Electron capture from He⁺ (n = 2) into N⁶⁺ (n = 6)

An electron in ℝ³ has H = −½Δ − 7/r_A − 2/r_B in atomic units, with A and B fixed R apart. In ξ = (r_A+r_B)/R and η = (r_B−r_A)/R, the level 7iσ of NHe⁸⁺ has axial angular momentum m = 0, no node in ξ and 6 nodes in η, and 8kσ has one more in η (the names are those of the united atom). How close do their energies E come for 20 ≤ R ≤ 32?

Bounds are rounded outwards (lower ones down, upper ones up). Percentages and the tables' bounds on the gap come from the printed numbers.

A's n = 6 parabolic state with n₁ = 0, n₂ = 5 has E ≈ −49/72 − 2/R − 90/(7R²) − 4140/(49R³), and B's n = 2 state with n₂ = 1 has E ≈ −1/2 − 7/R − 21/(2R²) − 21/(2R³). To order 1/R these uncertified curves meet at 5/(13/72) = 27.7, and with all their terms at 26.6. Their combinations have 5 + 1 = 6 or 7 nodes in η.

With E = −2p²/R², 2r_Ar_B(H−E) is the sum of X = −∂(ξ²−1)∂ + p²(ξ²−1) − 9Rξ on ξ > 1 and Y = −∂(1−η²)∂ + p²(1−η²) − 5Rη on |η| < 1. Both levels use X's lowest eigenvalue α, with Y's seventh or eighth β. Those never coincide, so 7iσ and 8kσ can't cross. As α + β grows with p and vanishes at a level, the level is above a trial energy exactly when α + β > 0 there. On Laguerre and Legendre series, X and Y are diagonal plus a sum of squares. Dropping the squares beyond a cut gives exact floors under α and β, and zeroing the coefficients beyond it gives ceilings.
At R = 26.425 and p = 16.5157, 7iσ has α ≤ −211.687 and β ≤ 211.685, so α + β ≤ −0.002, and 8kσ has α ≥ −211.688 and β ≥ 211.690, so α + β ≥ 0.002. In Y, 272.8(1−η²) − 132.1η crests at η = −0.24 with the value 288.8, 77.1 above 7iσ's β ≈ 211.7, so the electron has to tunnel from B to A.

At 26.425, cuts at N Laguerre and L Legendre terms give:
N | L | 7iσ | 8kσ | apart by at least | time
2 | 19 | [−0.825, −0.781] | [−0.787, −0.765] | overlap | 30 ms
2 | 21 | [−0.794, −0.781] | [−0.787, −0.778] | overlap | 30 ms
3 | 24 | [−0.78145, −0.78126] | [−0.78128, −0.78120] | overlap | 40 ms
3 | 27 | [−0.781288, −0.781271] | [−0.781248, −0.781233] | 0.000023 | 30 ms
4 | 27 | [−0.7812733, −0.7812725] | [−0.7812349, −0.7812341] | 0.0000376 | 30 ms
4 | 30 | [−0.7812727, −0.7812726] | [−0.7812343, −0.7812342] | 0.0000383 | 30 ms

From 20 to 32 the two trade places. The last column has each one's probability (uncertified) of being on B's side of the crest in Y's potential.
R | 7iσ | 8kσ | gap ≤ | on B
20 | [−0.881, −0.880] | [−0.832, −0.831] | 0.050 | >0.99, 0.01
26.41 | [−0.78143, −0.78142] | [−0.78133, −0.78132] | 0.00011 | 0.96, 0.04
26.42 | [−0.781321, −0.781320] | [−0.781270, −0.781269] | 5.2×10⁻⁵ | 0.83, 0.17
26.425 | [−0.78127263, −0.78127262] | [−0.78123422, −0.78123421] | 3.85×10⁻⁵ | 0.53, 0.47
26.43 | [−0.781237, −0.781236] | [−0.781189, −0.781188] | 4.9×10⁻⁵ | 0.20, 0.80
26.44 | [−0.781179, −0.781178] | [−0.781081, −0.781080] | 9.9×10⁻⁵ | 0.04, 0.96
32 | [−0.760, −0.759] | [−0.730, −0.729] | 0.031 | <0.01, >0.99

A table says nothing between its rows, but the product RE falls as R grows, by the virial theorem. So on a stretch [x, y] the gap is at least (y × 8kσ's floor at y − x × 7iσ's ceiling at x)/y. For instance,
on [30.9, 32], (30.9×0.762 − 32×0.73)/32 ≥ 0.00580;
on [29.99, 30.9], (29.99×0.765 − 30.9×0.739)/30.9 ≥ 0.00347;
on [29.27, 29.99], (29.27×0.768 − 29.99×0.746)/29.99 ≥ 0.00356;
on [26.42568, 26.42636], (26.42568×0.781266 − 26.42636×0.781223)/26.42636 ≥ 2.28×10⁻⁵;
on [26.425, 26.42568], (26.425×0.781272 − 26.42568×0.781229)/26.42568 ≥ 2.28×10⁻⁵;
on [26.42431, 26.425], (26.42431×0.781278 − 26.425×0.781235)/26.425 ≥ 2.25×10⁻⁵;
on [26.42358, 26.42431], (26.42358×0.781285 − 26.42431×0.78124)/26.42431 ≥ 2.34×10⁻⁵;
on [20.5, 21.7], (20.5×0.87 − 21.7×0.814)/21.7 ≥ 0.00788;
on [20, 20.5], (20×0.88 − 20.5×0.826)/20.5 ≥ 0.0325.
78 stretches prove a gap of at least 2.00×10⁻⁵, 121 stretches (3.7 s) prove 3.50×10⁻⁵, and 211 stretches (7.2 s) prove 3.77×10⁻⁵. So the least gap is in [3.77×10⁻⁵, 3.85×10⁻⁵], which fixes it to 2.1%; its top end is 0.0077% of He⁺'s n = 2 binding energy.

The slopes of the two series differ by 5/R² − 4.71/R³ − 222/R⁴ = 0.00646 at R = 26.4. With that, Landau–Zener theory (no bound) gives even odds of capture in one passage at the radial speed π(3.85×10⁻⁵)²/(2 ln 2 × 0.00646) = 5.2×10⁻⁷.